A two-electron InP quantum dot in a magnetic field

Two electrons move in a continuous plane with ħω₀ = 1 meV of parabolic confinement and a perpendicular field of 0.9 T. InP is modelled by one band with m* = 0.08, dielectric constant 12.5 and |g*| = 1.3, taking 1 hartree = 27211.4 meV and μ_B = 0.057884 meV/T as exact. Is the ground state a singlet or a triplet?

Bounds on ε, on energies and on the fields at which levels change order are rounded outwards (lower ones down, upper ones up). Percentages come from the printed bounds.

In meV, ½ħω_c = 0.057884 × 0.9/0.08 = 0.651195, ħω = √(1² + 0.651195²) = 1.19334, and the effective hartree is 27211.4 × 0.08/12.5² = 13.9322. So the relative motion is p² + r²/4 + λ/r with λ = √(13.9322/1.19334) = 3.41686. If λ/r raises its lowest level of angular momentum m by ε, the energy is 1.19334(2 + m + ε) − 0.651195m, less 1.3 × 0.057884 × 0.9 = 0.067724 for the triplets of odd m. Only m ≥ 0 can win.

In the free state, Bazley gives ε ≥ min(λ/⟨r⟩, 2), and first order ε ≤ λ⟨r⟩/(2m + 1). The tangent 1/r ≥ 3/2a − r²/2a³ leaves an oscillator.
m | ⟨r⟩ | Bazley | a | tangent | first order
0 | √(π/2) | 2.000 | 2.1 | 2.4406 + 1(√0.2621 − 1), so 1.952 | 4.283
1 | (3/2)√(π/2) | 1.817 | 2.4 | 2.1355 + 2(√0.5057 − 1), so 1.557 | 2.142
2 | (15/8)√(π/2) | 1.454 | 2.7 | 1.8983 + 3(√0.6528 − 1), so 1.322 | 1.606

Now let f be that state times n powers of r. Rayleigh–Ritz gives upper bounds, and the inner projection λ/r ≥ λ|g⟩⟨g|r|g⟩⁻¹⟨g|, on the functions g = (free Hamiltonian − energy)f, gives lower ones.
m | at λ = 0 | simple bounds | n = 8
0 | 2.387 | [4.773, 7.498] | [5.42424, 5.42425]
1 | 2.861 | [5.029, 5.418] | [5.06552, 5.06553]
2 | 3.471 | [5.206, 5.388] | [5.25168, 5.25169]
The tangent at a = 3 puts m = 3 above 5.336 even with the Zeeman term, and rises by about 0.38 for each further m. So the ground state is the m = 1 triplet, with the m = 2 singlet 0.18615 to 0.18617 meV higher. Of the listed m, the simple bounds would leave m = 0, 1 and 2 open.

The first five m have these energies at other fields, where a higher m may lie lower.
B (T) | ħω | λ | m = 0 | m = 1 | m = 2 | m = 3 | m = 4
0 | √(1 + 0²) = 1.000 | 3.733 | [4.711, 4.712] | [4.995, 4.996] | [5.620, 5.621] | [6.391, 6.392] | [7.236, 7.237]
0.225 | √(1 + 0.16280²) = 1.0132 | 3.708 | [4.760, 4.761] | [4.870, 4.871] | [5.358, 5.359] | [5.961, 5.962] | [6.672, 6.673]
0.45 | √(1 + 0.32560²) = 1.0517 | 3.640 | [4.903, 4.904] | [4.848, 4.849] | [5.219, 5.220] | [5.676, 5.677] | [6.276, 6.277]
1.35 | √(1 + 0.9768²) = 1.398 | 3.157 | [6.157, 6.158] | [5.523, 5.524] | [5.575, 5.576] | [5.614, 5.615] | [5.949, 5.950]
1.8 | √(1 + 1.302²) = 1.642 | 2.913 | [7.010, 7.011] | [6.122, 6.123] | [6.072, 6.073] | [5.969, 5.970] | [6.238, 6.239]
2.7 | √(1 + 1.9536²) = 2.1947 | 2.520 | [8.870, 8.871] | [7.518, 7.519] | [7.329, 7.330] | [7.002, 7.003] | [7.204, 7.205]

These selected pairs of levels provably change order:
m | n | between (T) | width/upper end | time
0 and 1 | 2 | 0.21 and 1.28 | 84% | 0.40 s
0 and 1 | 3 | 0.3718 and 0.3757 | 1.0% | 0.26 s
0 and 1 | 4 | 0.37355 and 0.37357 | 0.0054% | 0.20 s
1 and 3 | 8 | 1.50576 and 1.50577 | 0.00066% | 0.24 s
1 and 2 | 8 | 1.56469 and 1.56470 | 0.00064% | 0.28 s